Which cubic operators a lower bound can do without

Example 1: phosphaethene with its C–H3 and C–H4 bonds stretched to 1.60 Å, in 6-31G

Phosphaethene (CH₃P, SMILES C=P), with its C–H3 and C–H4 bonds stretched from 1.08 to 1.60 Å. Its nuclei are fixed at these points, in Å:
C 0.024 −1.047 0
P −0.101 0.611 0
H3 1.406 −1.852 0
H4 −1.304 −1.94 0
H5 1.275 0.906 0
We keep 12 electrons in 22 localized RHF/6-31G orbitals, and freeze 12 core electrons. Filled in Hartree–Fock: 1 = σ(C–P), 2 = πz(C–P), 3 = σ(C–H3), 4 = σ(C–H4), 5 = sp(P), 6 = σ(P–H5). Empty: 7 = σ*(C–P), 8 = πz*(C–P), 9 = σ*(C–H3), 10 = σ*(C–H4), 11 = σ*(P–H5). Outer (empty, and beyond the valence shells): 12–15 = s, px, py, pz on C; 16–19 = s, px, py, pz on P; 20 = s on H3; 21 = s on H4; 22 = s on H5.

H is the Hamiltonian in these orbitals, defined by its integrals rounded to doubles, and E₀ is its lowest singlet energy, in this finite basis and not the continuum. Energies are in millihartree, measured from the Hartree–Fock energy, rounded to −380.05732 hartree. Hartree–Fock means the solution that our iterations reach, which need not be the lowest. Bounds are proved, rounding errors included, and other numbers are only computed. The bounds are rounded outwards, and the windows between them come from the printed numbers. A solve can stop short of its optimum, usually by under 0.1 millihartree, so two solves of the same program can differ slightly.

A lower bound L comes from a semidefinite program that writes H − L as a sum of squares, plus terms that vanish at this electron number and spin. The P, Q and G conditions supply the squares O†O in which O is a sum of terms a_p a_q (P), of terms a†_p a†_q (Q), or of terms a†_p a_q and a constant (G). The T2′ condition supplies (C + u)†(C + u) + (C + v)(C + v)†, whose three-body parts cancel. Here C is a sum of cubic terms a†_p a_q a_r, and u and v are sums of single annihilators. We use the doublet part of T2′, in which C has spin ½ and is a sum of terms E_pq a_r, where E_pq = a†_p↑ a_q↑ + a†_p↓ a_q↓. The dual program minimizes the energy over one- and two-electron density matrices that give the vanishing terms a zero mean and no allowed square a negative one. No real state need have these relaxed density matrices. A square's mean is a quadratic form in its coefficients, so each condition says that this form's matrix has no negative eigenvalue. To write it, we normal-order the terms with respect to Hartree–Fock, and count distinct products of spin-orbital operators as orthonormal.

An upper bound comes from a trial state, for which we try two or more choices of orbitals and starting point, suggested by a rough solve with T2′, and keep the most promising. Apart from the bound, we compute the state's second-order perturbation correction, from a random sample of its terms if there are too many to sum.

A selected-CI trial state of about 1.8 million determinants in localized orbitals gives E₀ ≤ −225.6, and second-order perturbation theory would lower its energy by 0.30. P, Q and G give E₀ ≥ −290.2, so the window between the bounds is 64.6 wide.

The whole T2′ matrix has rows for 22³ = 10648 index triples pqr. It gives E₀ ≥ −228.7, a window of 3.1. We now shrink it. Each round tries removing each of several sets of triples, solves again, and keeps the removal that loses least per triple. We stop after 11 rounds, or sooner if we have lost 40% of the whole matrix's gain or have fewer than four candidates.

We sort the orbitals into classes: b = 3, 4, 6 (filled bonds to H); B = 9–11 (empty antibonds to H); f = 1, 2, 5 (other filled); e = 7, 8, 12–22 (other empty). A pattern such as e†be stands for the terms a†_p a_q a_r with p in e, one of q and r in b and the other in e, and ∗ is any orbital.

Two measures of a set come from the present certificate, before any new solve. Its weight is its share of the squared coefficients of all the cubic terms. Its deletion cost is the mean that the squares would have at the relaxed density matrices, where they now vanish, if we just deleted those terms.

We consider the patterns with at most one ∗. A round's candidates are those that hold between 5% and 60% of the remaining triples, counting as one any that would remove the same triples. We measure them all, or a random 50 if there are more. If there are more than eight, we try the five with the lowest ratio of deletion cost to (triples removed)^1.5, and three others at random.

Round 1, with 10648 triples. We try 8 of the 15 candidates.
set | triples | weight | deletion cost
b†e∗ | 1209 | 2.6% | 20.5
e†be | 1014 | 15% | 2.2
e†b∗ | 1599 | 17% | 26.3
e†Be | 1014 | 15% | 2.0
e†B∗ | 1599 | 22% | 9.8
e†ee | 2197 | 12% | 2.8
e†e∗ | 5239 | 56% | 15.1
∗†be | 1716 | 22% | 13.6
Losses (here and below, from the unrounded bounds), smallest first: e†Be 1.0, e†ee 1.1, e†be 1.4, b†e∗ 2.9, e†B∗ 3.1, ∗†be 3.8, e†b∗ 5.6, e†e∗ 9.4.
We remove e†ee, which leaves E₀ ≥ −229.8, a window of 4.2.

Round 2, with 8451 triples. We try 8 of the 17 candidates.
set | triples | weight | deletion cost
b†ee | 507 | 0.1% | 2.4
B†ee | 507 | 0.2% | 0.23
f†ee | 507 | 0.4% | 12.0
e†be | 1014 | 21% | 2.8
e†Be | 1014 | 12% | 1.7
e†e∗ | 3042 | 56% | 12.7
∗†be | 1716 | 25% | 9.1
∗†ee | 1521 | 0.7% | 14.8
Losses, smallest first: B†ee 0.24, e†Be 1.1, b†ee 1.2, f†ee 1.9, e†be 2.5, ∗†ee 2.9, ∗†be 4.7, e†e∗ 8.3.
We remove B†ee, which leaves E₀ ≥ −230.1, a window of 4.5.

Round 3, with 7944 triples. We try 8 of the 16 candidates.
set | triples | weight | deletion cost
b†e∗ | 1209 | 1.3% | 8.4
f†ee | 507 | 0.4% | 10.6
f†e∗ | 1209 | 3.0% | 21.9
e†be | 1014 | 22% | 2.7
e†Be | 1014 | 10% | 1.3
e†B∗ | 1599 | 17% | 8.1
e†e∗ | 3042 | 56% | 12.5
∗†be | 1716 | 26% | 8.8
Losses, smallest first: e†Be 1.2, f†ee 1.9, e†be 2.5, b†e∗ 2.7, e†B∗ 4.5, ∗†be 4.8, f†e∗ 6.0, e†e∗ 8.5.
We remove e†Be, which leaves E₀ ≥ −231.3, a window of 5.7.

Round 4, with 6930 triples. We try 8 of the 27 candidates.
set | triples | weight | deletion cost
b†f∗ | 369 | 4.3% | 6.7
b†e∗ | 1209 | 1.5% | 8.2
f†B∗ | 369 | 1.1% | 6.9
e†be | 1014 | 25% | 3.5
e†e∗ | 2028 | 52% | 12.4
∗†be | 1716 | 29% | 9.7
∗†Bf | 396 | 5.3% | 8.2
∗†fe | 1716 | 32% | 11.1
Losses, smallest first: b†f∗ 1.3, e†be 2.6, b†e∗ 2.9, f†B∗ 3.1, ∗†Bf 3.7, ∗†be 5.7, e†e∗ 7.3, ∗†fe 8.6.
We remove b†e∗, which leaves E₀ ≥ −234.1, a window of 8.5.

Round 5, with 5721 triples. We try 8 of the 21 candidates.
set | triples | weight | deletion cost
B†e∗ | 702 | 5.1% | 2.9
f†ee | 507 | 0.2% | 4.9
f†e∗ | 1209 | 2.6% | 11.5
e†be | 1014 | 27% | 4.1
e†e∗ | 2028 | 56% | 14.7
∗†bB | 396 | 11% | 12.9
∗†be | 1482 | 30% | 7.3
∗†fe | 1482 | 33% | 12.5
Losses, smallest first: f†ee 1.6, B†e∗ 2.6, e†be 4.1, ∗†bB 5.2, f†e∗ 6.4, ∗†be 6.5, ∗†fe 9.0, e†e∗ 9.4.
We remove f†ee, which leaves E₀ ≥ −235.7, a window of 10.1.

Round 6, with 5214 triples. We try 8 of the 20 candidates.
set | triples | weight | deletion cost
B†f∗ | 369 | 5.9% | 18.6
B†e∗ | 702 | 4.9% | 2.5
f†e∗ | 702 | 2.7% | 6.6
e†be | 1014 | 27% | 3.9
e†fe | 1014 | 29% | 11.7
e†e∗ | 2028 | 56% | 16.4
∗†be | 1482 | 29% | 7.1
∗†fe | 1482 | 34% | 14.6
Losses, smallest first: B†e∗ 2.6, e†be 4.3, f†e∗ 4.8, ∗†be 6.9, e†fe 7.1, B†f∗ 7.4, ∗†fe 10.6, e†e∗ 11.8.
We remove B†e∗, which leaves E₀ ≥ −238.4, a window of 12.8.

Round 7, with 4512 triples. We try 8 of the 21 candidates.
set | triples | weight | deletion cost
f†be | 234 | 0.7% | 1.3
e†be | 1014 | 28% | 4.6
e†B∗ | 585 | 6.8% | 5.6
e†fe | 1014 | 30% | 12.5
e†e∗ | 2028 | 58% | 17.9
∗†bB | 396 | 12% | 13.5
∗†be | 1248 | 28% | 5.8
∗†fe | 1248 | 32% | 14.9
Losses, smallest first: f†be 0.73, e†B∗ 4.4, e†be 4.9, ∗†be 5.5, ∗†bB 6.4, e†fe 7.6, ∗†fe 10.2, e†e∗ 12.8.
We remove f†be, which leaves E₀ ≥ −239.1, a window of 13.5.

Round 8, with 4278 triples. We try 8 of the 18 candidates.
set | triples | weight | deletion cost
f†fe | 234 | 1.9% | 2.6
f†e∗ | 468 | 2.0% | 5.6
e†be | 1014 | 27% | 4.8
e†b∗ | 1599 | 31% | 28.4
e†B∗ | 585 | 6.9% | 5.9
e†fe | 1014 | 31% | 12.5
e†e∗ | 2028 | 58% | 17.9
∗†fe | 1248 | 33% | 14.9
Losses, smallest first: f†fe 2.5, f†e∗ 4.5, e†B∗ 4.5, e†be 4.8, e†fe 7.7, ∗†fe 10.3, e†e∗ 13.0, e†b∗ 19.1.
We remove e†be, which leaves E₀ ≥ −243.9, a window of 18.3.

Round 9, with 3264 triples. We try 8 of the 19 candidates.
set | triples | weight | deletion cost
f†fe | 234 | 2.7% | 2.4
f†e∗ | 468 | 2.8% | 5.1
e†bB | 234 | 2.6% | 0.97
e†B∗ | 585 | 7.3% | 4.9
e†fe | 1014 | 43% | 13.1
∗†bb | 198 | 9.2% | 44.0
∗†bB | 396 | 12% | 10.0
∗†fe | 1248 | 46% | 15.4
Losses, smallest first: e†bB 1.7, f†fe 2.5, f†e∗ 4.4, e†B∗ 4.4, ∗†bB 6.1, e†fe 8.2, ∗†bb 10.7, ∗†fe 10.8.
We remove e†bB, which leaves E₀ ≥ −245.6, a window of 20.0.

Round 10, with 3030 triples. We try 8 of the 18 candidates.
set | triples | weight | deletion cost
f†Be | 234 | 0.2% | 2.7
f†B∗ | 369 | 2.3% | 4.4
f†e∗ | 468 | 3.2% | 5.1
e†B∗ | 351 | 4.2% | 3.2
e†fe | 1014 | 45% | 12.6
∗†BB | 198 | 3.4% | 8.5
∗†Bf | 396 | 9.8% | 9.4
∗†fe | 1248 | 48% | 15.0
Losses, smallest first: f†Be 1.7, ∗†BB 2.5, e†B∗ 2.7, f†B∗ 3.7, ∗†Bf 4.4, f†e∗ 4.6, e†fe 8.1, ∗†fe 10.9.
We remove f†Be, which leaves E₀ ≥ −247.3, a window of 21.7.

Round 11, with 2796 triples. We try 8 of the 15 candidates.
set | triples | weight | deletion cost
f†fe | 234 | 3.5% | 2.8
e†bf | 234 | 0.7% | 11.6
e†B∗ | 351 | 5.4% | 4.4
e†fe | 1014 | 44% | 11.2
e†f∗ | 1599 | 49% | 56.6
∗†bb | 198 | 9.1% | 37.9
∗†bB | 162 | 10% | 9.3
∗†fe | 1248 | 47% | 14.0
Losses, smallest first: f†fe 2.9, e†B∗ 3.9, ∗†bB 4.5, e†fe 7.5, ∗†bb 10.0, ∗†fe 10.5, e†bf 11.9, e†f∗ 26.4.
We remove e†fe, which leaves E₀ ≥ −254.8, a window of 29.2.

Of the 61.5 that the whole matrix gains over P, Q and G, 75% of the triples keep 98%, 49% of the triples keep 89% and 17% of the triples keep 58%.

Example 2: phosphaethene, in 6-31G

The definitions and methods carry over from above, with every symbol now referring to this example.

Phosphaethene (CH₃P, SMILES C=P). Its nuclei are fixed at these points, in Å:
C 0.024 −1.07 0
P −0.1 0.588 0
H3 0.955 −1.612 0
H4 −0.87 −1.672 0
H5 1.276 0.883 0
We keep 12 electrons in 22 localized RHF/6-31G orbitals, and freeze 12 core electrons. Filled in Hartree–Fock: 1 = σ(C–P), 2 = πz(C–P), 3 = σ(C–H3), 4 = σ(C–H4), 5 = sp(P), 6 = σ(P–H5). Empty: 7 = σ*(C–P), 8 = πz*(C–P), 9 = σ*(C–H3), 10 = σ*(C–H4), 11 = σ*(P–H5). Outer (empty, and beyond the valence shells): 12–15 = s, px, py, pz on C; 16–19 = s, px, py, pz on P; 20 = s on H3; 21 = s on H4; 22 = s on H5.

Energies are in millihartree, measured from the Hartree–Fock energy, rounded to −380.22902 hartree.

A selected-CI trial state of about 1 million determinants in localized orbitals gives E₀ ≤ −187.0, and second-order perturbation theory would lower its energy by 0.36. P, Q and G give E₀ ≥ −241.0, so the window between the bounds is 54.0 wide.

The whole T2′ matrix has rows for 22³ = 10648 index triples pqr. It gives E₀ ≥ −188.9, a window of 1.9. We now shrink it.

We sort the orbitals into classes: π = 2 (filled π); Π = 8 (empty π); f = 1, 3–6 (other filled); e = 7, 9–22 (other empty). A pattern such as e†πe stands for the terms a†_p a_q a_r with p in e, one of q and r in π and the other in e, and ∗ is any orbital.

We consider the patterns with at most one ∗.

Round 1, with 10648 triples. We try 8 of the 14 candidates.
set | triples | weight | deletion cost
f†fe | 750 | 6.1% | 3.7
e†Π∗ | 645 | 11% | 4.1
e†fe | 2250 | 37% | 11.9
e†ee | 3375 | 23% | 3.7
∗†πe | 660 | 5.3% | 3.2
∗†ff | 550 | 8.2% | 55.3
∗†fe | 3300 | 44% | 15.9
∗†ee | 4950 | 24% | 42.2
Losses (here and below, from the unrounded bounds), smallest first: e†ee 1.0, f†fe 1.1, ∗†πe 1.1, e†Π∗ 2.2, e†fe 2.9, ∗†ee 4.6, ∗†ff 5.3, ∗†fe 7.6.
We remove e†ee, which leaves E₀ ≥ −190.0, a window of 3.0.

Round 2, with 7273 triples. We try 8 of the 19 candidates.
set | triples | weight | deletion cost
f†fe | 750 | 2.2% | 0.88
e†Πe | 450 | 6.2% | 1.4
e†fe | 2250 | 59% | 15.6
e†e∗ | 3150 | 73% | 19.4
∗†πe | 660 | 8.4% | 3.0
∗†Πe | 660 | 6.7% | 10.3
∗†fe | 3300 | 62% | 16.7
∗†ee | 1575 | 0.7% | 17.7
Losses, smallest first: e†Πe 0.57, f†fe 0.99, ∗†πe 1.7, ∗†Πe 1.8, ∗†ee 3.5, e†fe 7.0, e†e∗ 8.9, ∗†fe 10.7.
We remove e†Πe, which leaves E₀ ≥ −190.5, a window of 3.5.

Round 3, with 6823 triples. We try 8 of the 16 candidates.
set | triples | weight | deletion cost
Π†e∗ | 435 | 2.8% | 2.2
f†fe | 750 | 2.1% | 0.73
f†e∗ | 2175 | 2.7% | 18.1
e†πe | 450 | 12% | 3.2
e†ff | 375 | 1.9% | 58.1
e†fe | 2250 | 60% | 16.0
e†e∗ | 2700 | 72% | 20.0
∗†fe | 3300 | 64% | 17.4
Losses, smallest first: f†fe 1.0, Π†e∗ 1.0, e†πe 1.3, f†e∗ 6.4, e†fe 7.1, e†ff 7.9, e†e∗ 8.4, ∗†fe 11.3.
We remove f†fe, which leaves E₀ ≥ −191.5, a window of 4.5.

Round 4, with 6073 triples. We try 8 of the 14 candidates.
set | triples | weight | deletion cost
π†e∗ | 435 | 0.5% | 5.5
Π†e∗ | 435 | 2.8% | 2.4
e†fe | 2250 | 61% | 19.1
e†f∗ | 2925 | 64% | 87.5
e†e∗ | 2700 | 72% | 23.2
∗†πe | 660 | 12% | 5.4
∗†fe | 2550 | 63% | 19.6
∗†ee | 1575 | 0.5% | 15.1
Losses, smallest first: Π†e∗ 1.1, π†e∗ 1.4, ∗†πe 2.3, ∗†ee 5.1, e†fe 9.6, ∗†fe 10.3, e†e∗ 10.9, e†f∗ 20.1.
We remove Π†e∗, which leaves E₀ ≥ −192.7, a window of 5.7.

Round 5, with 5638 triples. We try 8 of the 13 candidates.
set | triples | weight | deletion cost
f†e∗ | 1425 | 0.5% | 16.1
e†π∗ | 645 | 14% | 17.2
e†ff | 375 | 1.6% | 55.4
e†fe | 2250 | 64% | 20.0
e†f∗ | 2925 | 66% | 87.8
e†e∗ | 2700 | 76% | 24.4
∗†πe | 630 | 13% | 4.0
∗†fe | 2400 | 64% | 20.0
Losses, smallest first: ∗†πe 2.1, f†e∗ 5.9, e†π∗ 6.7, e†fe 10.0, ∗†fe 10.1, e†ff 10.8, e†e∗ 11.5, e†f∗ 22.1.
We remove ∗†πe, which leaves E₀ ≥ −194.7, a window of 7.7.

Round 6, with 5008 triples. We try 8 of the 9 candidates.
set | triples | weight | deletion cost
π†e∗ | 405 | 0.5% | 5.6
f†ee | 1125 | 0.5% | 14.9
f†e∗ | 1275 | 0.6% | 16.6
e†fe | 2250 | 75% | 20.9
e†f∗ | 2925 | 78% | 85.9
∗†ff | 550 | 16% | 63.8
∗†fe | 2400 | 75% | 20.9
∗†ee | 1350 | 0.5% | 15.9
Losses, smallest first: π†e∗ 2.9, f†ee 5.4, ∗†ee 5.9, f†e∗ 6.3, e†fe 9.9, ∗†fe 10.2, ∗†ff 13.0, e†f∗ 21.9.
We remove ∗†fe, which leaves E₀ ≥ −204.9, a window of 17.9.

Round 7, with 2608 triples. We try 8 of the 18 candidates.
set | triples | weight | deletion cost
π†ee | 225 | 0.5% | 1.7
f†ee | 1125 | 6.4% | 23.6
f†e∗ | 1275 | 7.0% | 25.5
e†πf | 150 | 2.2% | 7.7
e†Πf | 150 | 5.8% | 1.7
e†Π∗ | 195 | 10% | 2.2
e†ff | 375 | 11% | 41.5
∗†ee | 1350 | 6.9% | 25.3
Losses, smallest first: π†ee 1.7, e†Πf 2.7, e†Π∗ 3.3, e†πf 3.9, f†ee 8.3, f†e∗ 8.7, ∗†ee 8.8, e†ff 9.9.
We remove ∗†ee, which leaves E₀ ≥ −213.7, a window of 26.7.

Of the 52.1 that the whole matrix gains over P, Q and G, 68% of the triples keep 98%, 47% of the triples keep 89% and 12% of the triples keep 52%.

Example 3: thioformaldehyde with its C–H4 bond stretched to 1.25 Å, in 6-31G

The definitions and methods carry over from above, with every symbol now referring to this example.

Thioformaldehyde (CH₂S, SMILES C=S), with its C–H4 bond stretched from 1.08 to 1.25 Å. Its nuclei are fixed at these points, in Å:
C −0.028 1.019 0
S 0.006 −0.586 0
H3 −0.961 1.566 0
H4 1.023 1.696 0
We keep 12 electrons in 20 localized RHF/6-31G orbitals, and freeze 12 core electrons. Filled in Hartree–Fock: 1 = σ(C–S), 2 = πz(C–S), 3 = σ(C–H3), 4 = σ(C–H4), 5 = s(S), 6 = p(S). Empty: 7 = σ*(C–S), 8 = πz*(C–S), 9 = σ*(C–H3), 10 = σ*(C–H4). Outer (empty, and beyond the valence shells): 11–14 = s, px, py, pz on C; 15–18 = s, px, py, pz on S; 19 = s on H3; 20 = s on H4.

Energies are in millihartree, measured from the Hartree–Fock energy, rounded to −436.44038 hartree.

A selected-CI trial state of about 1 million determinants in localized orbitals gives E₀ ≤ −178.7, and second-order perturbation theory would lower its energy by 0.17. P, Q and G give E₀ ≥ −229.1, so the window between the bounds is 50.4 wide.

The whole T2′ matrix has rows for 20³ = 8000 index triples pqr. It gives E₀ ≥ −180.4, a window of 1.7. We now shrink it.

We sort the orbitals into classes: f = 1–6 (filled); e = 7–10 (empty valence); o = 11–20 (outer). A pattern such as o†fo stands for the terms a†_p a_q a_r with p in o, one of q and r in f and the other in o.

We consider the patterns with a class for every index.

Round 1, with 8000 triples.
set | triples | weight | deletion cost
f†fo | 720 | 2.2% | 1.0
f†eo | 480 | 0.6% | 16.8
f†oo | 600 | 0.3% | 7.1
e†fo | 480 | 9.5% | 6.2
o†fe | 480 | 2.7% | 1.6
o†fo | 1200 | 22% | 2.8
o†eo | 800 | 19% | 1.4
o†oo | 1000 | 3.3% | 0.31
Losses (here and below, from the unrounded bounds), smallest first: o†oo 0.15, e†fo 0.37, f†fo 0.38, o†eo 0.56, f†oo 0.98, o†fo 1.1, o†fe 1.5, f†eo 2.0.
We remove o†oo, which leaves E₀ ≥ −180.6, a window of 1.9.

Round 2, with 7000 triples. We try 8 of the 9 candidates.
set | triples | weight | deletion cost
f†fo | 720 | 1.5% | 0.62
f†oo | 600 | 0.3% | 6.4
e†fo | 480 | 8.8% | 4.4
e†oo | 400 | 0.4% | 0.06
o†ff | 360 | 1.0% | 24.4
o†fe | 480 | 2.7% | 1.4
o†fo | 1200 | 25% | 3.0
o†eo | 800 | 19% | 1.2
Losses, smallest first: e†oo 0.16, e†fo 0.33, f†fo 0.34, o†eo 0.55, f†oo 0.97, o†fe 1.7, o†fo 1.7, o†ff 4.4.
We remove e†oo, which leaves E₀ ≥ −180.7, a window of 2.0.

Round 3, with 6600 triples.
set | triples | weight | deletion cost
f†fo | 720 | 1.3% | 0.90
f†eo | 480 | 0.4% | 10.7
f†oo | 600 | 0.2% | 5.2
e†fo | 480 | 7.5% | 2.9
o†ff | 360 | 1.0% | 25.7
o†fe | 480 | 3.2% | 2.1
o†fo | 1200 | 27% | 3.6
o†eo | 800 | 17% | 1.5
Losses, smallest first: f†fo 0.30, e†fo 0.34, o†eo 0.51, f†oo 0.87, o†fo 1.8, f†eo 1.9, o†fe 2.3, o†ff 4.7.
We remove f†fo, which leaves E₀ ≥ −181.0, a window of 2.3.

Round 4, with 5880 triples.
set | triples | weight | deletion cost
f†eo | 480 | 0.3% | 7.3
f†oo | 600 | 0.1% | 3.0
e†fo | 480 | 7.1% | 1.7
e†eo | 320 | 1.1% | 0.35
o†ff | 360 | 1.0% | 25.5
o†fe | 480 | 3.3% | 1.7
o†fo | 1200 | 34% | 4.4
o†eo | 800 | 13% | 0.93
Losses, smallest first: e†eo 0.40, e†fo 0.45, o†eo 0.59, f†oo 1.1, f†eo 2.3, o†fe 2.7, o†fo 3.2, o†ff 5.9.
We remove o†eo, which leaves E₀ ≥ −181.6, a window of 2.9.

Round 5, with 5080 triples.
set | triples | weight | deletion cost
f†fe | 288 | 5.4% | 5.4
f†eo | 480 | 0.2% | 5.6
f†oo | 600 | 0.1% | 2.6
e†fo | 480 | 8.7% | 2.4
e†eo | 320 | 0.8% | 0.41
o†ff | 360 | 1.0% | 26.9
o†fe | 480 | 3.7% | 2.1
o†fo | 1200 | 45% | 6.0
Losses, smallest first: e†eo 0.46, e†fo 0.80, f†oo 1.1, f†eo 2.2, f†fe 2.3, o†fe 3.1, o†fo 4.0, o†ff 7.0.
We remove e†eo, which leaves E₀ ≥ −182.1, a window of 3.4.

Round 6, with 4760 triples.
set | triples | weight | deletion cost
f†fe | 288 | 5.4% | 5.8
f†eo | 480 | 0.2% | 5.5
f†oo | 600 | 0.1% | 3.0
e†fo | 480 | 8.6% | 2.9
o†ff | 360 | 1.0% | 27.3
o†fe | 480 | 4.2% | 2.7
o†fo | 1200 | 46% | 6.5
Losses, smallest first: e†fo 0.82, f†oo 1.0, f†eo 2.1, f†fe 2.3, o†fe 3.2, o†fo 4.0, o†ff 7.6.
We remove f†oo, which leaves E₀ ≥ −183.1, a window of 4.4.

Round 7, with 4160 triples.
set | triples | weight | deletion cost
f†ff | 216 | 14% | 8.3
f†fe | 288 | 5.2% | 5.3
f†eo | 480 | 0.1% | 3.8
e†fo | 480 | 9.3% | 3.2
o†ff | 360 | 0.9% | 27.3
o†fe | 480 | 4.1% | 2.5
o†fo | 1200 | 49% | 7.7
Losses, smallest first: e†fo 1.1, f†eo 1.9, f†fe 2.5, o†fe 3.6, f†ff 3.9, o†fo 6.7, o†ff 9.2.
We remove e†fo, which leaves E₀ ≥ −184.3, a window of 5.6.

Round 8, with 3680 triples.
set | triples | weight | deletion cost
f†ff | 216 | 13% | 7.8
f†fe | 288 | 5.9% | 5.4
f†eo | 480 | 0.2% | 4.6
e†fe | 192 | 9.2% | 8.8
o†ff | 360 | 0.9% | 27.2
o†fe | 480 | 4.8% | 2.7
o†fo | 1200 | 58% | 9.5
Losses, smallest first: f†fe 3.0, e†fe 3.3, f†eo 3.4, o†fe 3.9, f†ff 4.0, o†fo 7.9, o†ff 10.0.
We remove o†fo, which leaves E₀ ≥ −192.2, a window of 13.5.

Round 9, with 2480 triples.
set | triples | weight | deletion cost
f†ff | 216 | 34% | 11.8
f†fe | 288 | 13% | 3.3
f†eo | 480 | 0.4% | 4.0
e†ff | 144 | 5.4% | 52.4
e†fe | 192 | 21% | 9.6
o†ff | 360 | 3.0% | 28.2
o†fe | 480 | 11% | 2.5
o†ee | 160 | 7.0% | 0.67
Losses, smallest first: o†ee 0.92, f†fe 2.6, f†eo 3.2, e†fe 3.5, o†fe 4.1, f†ff 5.9, e†ff 10.4, o†ff 12.6.
We remove o†ee, which leaves E₀ ≥ −193.1, a window of 14.4.

Round 10, with 2320 triples.
set | triples | weight | deletion cost
f†ff | 216 | 39% | 11.3
f†fe | 288 | 13% | 3.0
f†eo | 480 | 0.5% | 3.9
e†ff | 144 | 5.9% | 48.1
e†fe | 192 | 22% | 8.3
o†ff | 360 | 3.2% | 26.2
o†fe | 480 | 11% | 2.0
Losses, smallest first: f†fe 2.4, e†fe 3.1, f†eo 3.2, o†fe 3.6, f†ff 5.9, e†ff 10.3, o†ff 13.5.
We remove f†eo, which leaves E₀ ≥ −196.3, a window of 17.6.

Round 11, with 1840 triples.
set | triples | weight | deletion cost
f†ff | 216 | 37% | 11.7
f†fe | 288 | 22% | 4.3
f†ee | 96 | 0.4% | 4.3
e†ff | 144 | 5.1% | 54.7
e†fe | 192 | 19% | 9.4
o†ff | 360 | 2.5% | 26.9
o†fe | 480 | 10% | 2.4
Losses, smallest first: f†ee 1.2, f†fe 2.8, e†fe 3.2, o†fe 4.1, f†ff 5.2, e†ff 13.4, o†ff 16.2.
We remove o†fe, which leaves E₀ ≥ −200.3, a window of 21.6.

Of the 48.7 that the whole matrix gains over P, Q and G, 64% of the triples keep 98%, 46% of the triples keep 92% and 17% of the triples keep 59%.

Example 4: [H₂P···H···H]⁺ with H1 1.78 Å from P and 0.89 Å from H5 (singlet), in 6-31G*

The definitions and methods carry over from above, with every symbol now referring to this example.

The reacting complex [H₂P···H···H]⁺, with H1 1.78 Å from P and 0.89 Å from H5, in a straight line. Its nuclei are fixed at these points, in Å:
H1 1.555 −0.019 0
P −0.223 −0.113 0
H3 −0.328 0.842 1
H4 −0.328 0.842 −1
H5 2.444 0.027 0
We keep 8 electrons in 21 localized RHF/6-31G* orbitals, and freeze 10 core electrons. Filled in Hartree–Fock: 1 = σ(H1–H5), 2 = sp(P), 3 = σ(P–H3), 4 = σ(P–H4). Empty: 5 = σ*(H1–H5), 6 = p(P), 7 = σ*(P–H3), 8 = σ*(P–H4). Outer (empty, and beyond the valence shells): 9 = s on H1; 10–18 = s, px, py, pz, dxy, dyz, dz², dxz, dx²−y² on P; 19 = s on H3; 20 = s on H4; 21 = s on H5.

Energies are in millihartree, measured from the Hartree–Fock energy, rounded to −342.62994 hartree.

A selected-CI trial state of about 1.1 million determinants in localized orbitals gives E₀ ≤ −140.2, and second-order perturbation theory would lower its energy by 0.04. P, Q and G give E₀ ≥ −171.0, so the window between the bounds is 30.8 wide.

The whole T2′ matrix has rows for 21³ = 9261 index triples pqr. It gives E₀ ≥ −141.3, a window of 1.1. We now shrink it.

We sort the orbitals into classes: n = 2 (filled, on one atom); f = 1, 3, 4 (other filled); e = 5–21 (empty). A pattern such as e†ne stands for the terms a†_p a_q a_r with p in e, one of q and r in n and the other in e.

We consider the patterns with a class for every index.

Round 1, with 9261 triples.
set | triples | weight | deletion cost
f†ee | 867 | 0.7% | 26.5
e†ne | 578 | 12% | 4.0
e†fe | 1734 | 41% | 11.5
e†ee | 4913 | 35% | 7.7
Losses (here and below, from the unrounded bounds), smallest first: e†ne 1.4, e†ee 1.8, f†ee 2.3, e†fe 3.6.
We remove e†ee, which leaves E₀ ≥ −143.0, a window of 2.8.

Round 2, with 4348 triples.
set | triples | weight | deletion cost
n†ee | 289 | 0.2% | 6.4
f†fe | 306 | 1.9% | 0.86
f†ee | 867 | 0.5% | 16.2
e†ne | 578 | 21% | 7.1
e†fe | 1734 | 64% | 16.5
Losses, smallest first: f†fe 0.89, n†ee 1.3, e†ne 2.6, f†ee 3.2, e†fe 7.5.
We remove f†fe, which leaves E₀ ≥ −143.9, a window of 3.7.

Round 3, with 4042 triples.
set | triples | weight | deletion cost
n†ee | 289 | 0.2% | 6.3
f†ee | 867 | 0.4% | 13.5
e†ne | 578 | 22% | 7.5
e†fe | 1734 | 63% | 14.8
Losses, smallest first: n†ee 1.5, e†ne 2.9, f†ee 3.5, e†fe 8.3.
We remove f†ee, which leaves E₀ ≥ −147.4, a window of 7.2.

Of the 29.7 that the whole matrix gains over P, Q and G, 44% of the triples keep 91% and 34% of the triples keep 79%.